Electron capture from Be³⁺ (n = 4) into Na¹⁰⁺ (n = 9)

An electron in ℝ³ has H = −½Δ − 11/r_A − 4/r_B in atomic units, with A and B fixed R apart. In ξ = (r_A+r_B)/R and η = (r_B−r_A)/R, the level 10lπ of NaBe¹⁴⁺ has axial angular momentum m = 1, one node in ξ and 7 nodes in η, and 11mπ has one more in η (the names are those of the united atom). How close do their energies E come for 18 ≤ R ≤ 28?

Bounds are rounded outwards (lower ones down, upper ones up). Percentages and the tables' bounds on the gap come from the printed numbers.

A's n = 9 parabolic state with n₁ = 1, n₂ = 6 has E ≈ −121/162 − 4/R − 270/(11R²) − 93.72/R³, and B's n = 4 state with n₂ = 1 has E ≈ −1/2 − 11/R + 165/(2R³). To order 1/R these uncertified curves meet at 7/(20/81) = 28.4, and with all their terms at 22.5. Their combinations have 6 + 1 = 7 or 8 nodes in η.

With E = −2p²/R², 2r_Ar_B(H−E) is the sum of X = −∂(ξ²−1)∂ + 1/(ξ²−1) + p²(ξ²−1) − 15Rξ on ξ > 1 and Y = −∂(1−η²)∂ + 1/(1−η²) + p²(1−η²) − 7Rη on |η| < 1. Both levels use X's second eigenvalue α, with Y's eighth or ninth β. Those never coincide, so 10lπ and 11mπ can't cross. As α + β grows with p and vanishes at a level, the level is above a trial energy exactly when α + β > 0 there. On Laguerre and Legendre series, X and Y are diagonal plus a sum of squares. Dropping the squares beyond a cut gives exact floors under α and β, and zeroing the coefficients beyond it gives ceilings.
At R = 23.05 and p = 16.12, 10lπ has α ≤ −255.7 and β ≤ 255.4, so α + β ≤ −0.3, and 11mπ has α ≥ −255.8 and β ≥ 255.9, so α + β ≥ 0.1. In Y, 259.9(1−η²) − 161.4η crests at η = −0.31 with the value 285.0, 29.6 above 10lπ's β ≈ 255.4, so the electron has to tunnel from B to A.

At 23.05, cuts at N Laguerre and L Legendre terms give:
N | L | 10lπ | 11mπ | apart by at least | time
3 | 16 | [−1.47, −0.97] | [−1.37, −0.90] | overlap | 20 ms
4 | 18 | [−1.21, −0.97] | [−1.01, −0.94] | overlap | 20 ms
4 | 20 | [−1.011, −0.978] | [−0.981, −0.969] | overlap | 20 ms
4 | 23 | [−0.9823, −0.9795] | [−0.9796, −0.9771] | overlap | 20 ms
5 | 26 | [−0.97990, −0.97986] | [−0.97745, −0.97741] | 0.00241 | 20 ms
6 | 29 | [−0.97987, −0.97986] | [−0.97743, −0.97742] | 0.00243 | 20 ms

From 18 to 28 the two trade places. The last column has each one's probability (uncertified) of being on B's side of the crest in Y's potential.
R | 10lπ | 11mπ | gap ≤ | on B
18 | [−1.122, −1.121] | [−1.072, −1.071] | 0.051 | 0.86, 0.19
22.5 | [−0.9911, −0.9910] | [−0.9861, −0.9860] | 0.0051 | 0.86, 0.14
22.9 | [−0.9827, −0.9826] | [−0.9800, −0.9799] | 0.0028 | 0.60, 0.40
23.05 | [−0.979870, −0.979869] | [−0.977422, −0.977421] | 0.00245 | 0.39, 0.61
23.2 | [−0.9775, −0.9774] | [−0.9747, −0.9746] | 0.0029 | 0.19, 0.81
23.5 | [−0.9731, −0.9730] | [−0.9689, −0.9688] | 0.0043 | 0.05, 0.95
28 | [−0.927, −0.926] | [−0.893, −0.892] | 0.035 | <0.01, >0.99

A table says nothing between its rows, but the product RE falls as R grows, by the virial theorem. So on a stretch [x, y] the gap is at least (y × 11mπ's floor at y − x × 10lπ's ceiling at x)/y. For instance,
on [27, 28], (27×0.935 − 28×0.893)/28 ≥ 0.00860;
on [26.18, 27], (26.18×0.942 − 27×0.908)/27 ≥ 0.00539;
on [25.54, 26.18], (25.54×0.949 − 26.18×0.921)/26.18 ≥ 0.00480;
on [23.057, 23.087], (23.057×0.97974 − 23.087×0.97677)/23.087 ≥ 0.00169;
on [23.027, 23.057], (23.027×0.98027 − 23.057×0.9773)/23.057 ≥ 0.00169;
on [22.997, 23.027], (22.997×0.98081 − 23.027×0.97783)/23.027 ≥ 0.00170;
on [19.02, 19.91], (19.02×1.086 − 19.91×1.031)/19.91 ≥ 0.00645;
on [18, 19.02], (18×1.121 − 19.02×1.049)/19.02 ≥ 0.0118.
42 stretches prove a gap of at least 0.00150, 90 stretches (2.9 s) prove 0.00230, and 148 stretches (4.6 s) prove 0.00240. So the least gap is in [0.00240, 0.00245], which fixes it to 2.1%; its top end is 0.49% of Be³⁺'s n = 4 binding energy.

The slopes of the two series differ by 7/R² − 49.1/R³ − 529/R⁴ = 0.00728 at R = 23.1. With that, Landau–Zener theory (no bound) gives even odds of capture in one passage at the radial speed π(0.00245)²/(2 ln 2 × 0.00728) = 0.0019.